Ground-state bootstrap of two coupled Kerr oscillators with one-photon driving

Bosonic modes a and b have, with no cut-off on the number of quanta,
  H = a†²a² + 2(a† + a) + b†²b² + 2(b† + b) − 0.25(a†²b² + b†²a²).
Bound its lowest eigenvalue E₀ on both sides.

Bounds, including derived ones, are rounded outwards (lower ones down, upper ones up). Widths and growth factors come from the printed numbers, and keep two significant digits.

Means are taken in a ground state, averaged over (a, b) → (b, a) and complex conjugation, so they are real. The equations of motion are
  [a, H] = 2a†a² − 0.5a†b² + 2
  [b, H] = −0.5b†a² + 2b†b² + 2
Stationarity, ⟨[O, H]⟩ = 0, gives
  O = a: 2⟨a†a²⟩ − 0.5⟨b†²a⟩ + 2 = 0
  O = a²: 4⟨a†a³⟩ − ⟨a†ab²⟩ + 2⟨a²⟩ − 0.5⟨b²⟩ + 4⟨a⟩ = 0
  O = ab: −0.5⟨b†a³⟩ + 2⟨a†a²b⟩ + 2⟨b†ab²⟩ − 0.5⟨b†³a⟩ + 2⟨a⟩ + 2⟨b⟩ = 0
  O = b: −0.5⟨b†a²⟩ + 2⟨b†b²⟩ + 2 = 0
No operator lowers the ground energy, so ⟨O†[H, O]⟩ ≥ 0:
  O = a: −2⟨a†²a²⟩ + 0.5⟨b†²a²⟩ − 2⟨a⟩ ≥ 0
  O = a†: 2⟨a†²a²⟩ − 0.5⟨b†²a²⟩ + 4⟨a†a⟩ + 2⟨a⟩ ≥ 0
  O = a†a: ⟨b†²a²⟩ − 2⟨a⟩ ≥ 0
  O = a†b: 0.5⟨a†b†²a³⟩ + 2⟨a†²b†a²b⟩ − 0.5⟨b†³a²b⟩ − 2⟨a†b†²ab²⟩ + 0.5⟨b†²a²⟩ + 4⟨a†b†ab⟩ − 2⟨b†²b²⟩ − 2⟨a†ab⟩ + 2⟨b†ab⟩ − 2⟨b⟩ ≥ 0

By themselves, squares O†O with O above degree 2 add nothing, since their leading terms can't cancel. They count in the rows that impose both ⟨O†O⟩ ≥ 0 and ⟨O†[H, O]⟩ ≥ 0. The table has the least and greatest ⟨H⟩ that the constraints allow, for all O up to a degree, from exactly checked semidefinite duals. The width between them is relative to 0.445, the best upper bound's gain over the best coherent state, whose energy is about −6.604.

constraints | free moments | lower | upper | width | seconds
squares only | 21 | −7.04980 | none | — | 0.03
both, degree 2 | 32 | −7.04980 | −6.297 | 1.7 | 0.1
both, degree 3 | 71 | −7.0488435 | −7.048814 | 6.6×10⁻⁵ | 0.6
both, degree 4 | 130 | −7.048839868 | −7.048839867 | 2.2×10⁻⁹ | 7

A trial state with 30 oscillator states a mode gives E₀ ≤ −7.048839867. With constraints left out at degree 3, each bound's distance from the opposite end of the best interval, [−7.048839868, −7.048839867], grows by the factor in brackets:

restriction | lower | upper
O above degree 2 only annihilates | −7.04939 (×150) | −7.036 (×500)
O above degree 2 has at most one creation operator | −7.04901 (×47) | −7.0460 (×110)
no O above degree 2 mixes modes | −7.04910 (×72) | −7.0447 (×160)
⟨O†[H, O]⟩ ≥ 0 only to degree 2, stationarity kept | −7.048870 (×8.3) | −7.0470 (×71)
⟨O†O⟩ only to degree 2 | −7.04945 (×170) | −7.0440 (×190)

With ⟨H⟩ at most the trial state's energy, the constraints bound other means, beside uncertified values.

mean of | certified at degree 3 | an optimum with squares only
a†a | [1.35516, 1.35518] | 1.36
a†²a² | [1.29767, 1.29770] | 1.30
a† + a | [−2.26281, −2.26279] | −2.26
a†² + a² | [2.09948, 2.09950] | 2.10
a†b + b†a | [2.60865, 2.60867] | 2.61
a†b† + ab | [2.45844, 2.45847] | 2.46
a†b†ab | [1.76015, 1.76018] | 1.76

The best coherent state, rounded to a = −1.1 and b = −1.1, gives E₀ ≤ −6.603. The ratio ⟨a†²a²⟩/⟨a†a⟩² is in [0.7065, 0.7067], so the number distribution is narrower than Poisson's. The variance of a + a† is in [0.6894, 0.6897], below the vacuum's 1. The covariance of a†a and b†b is negative, in [−0.07637, −0.07627].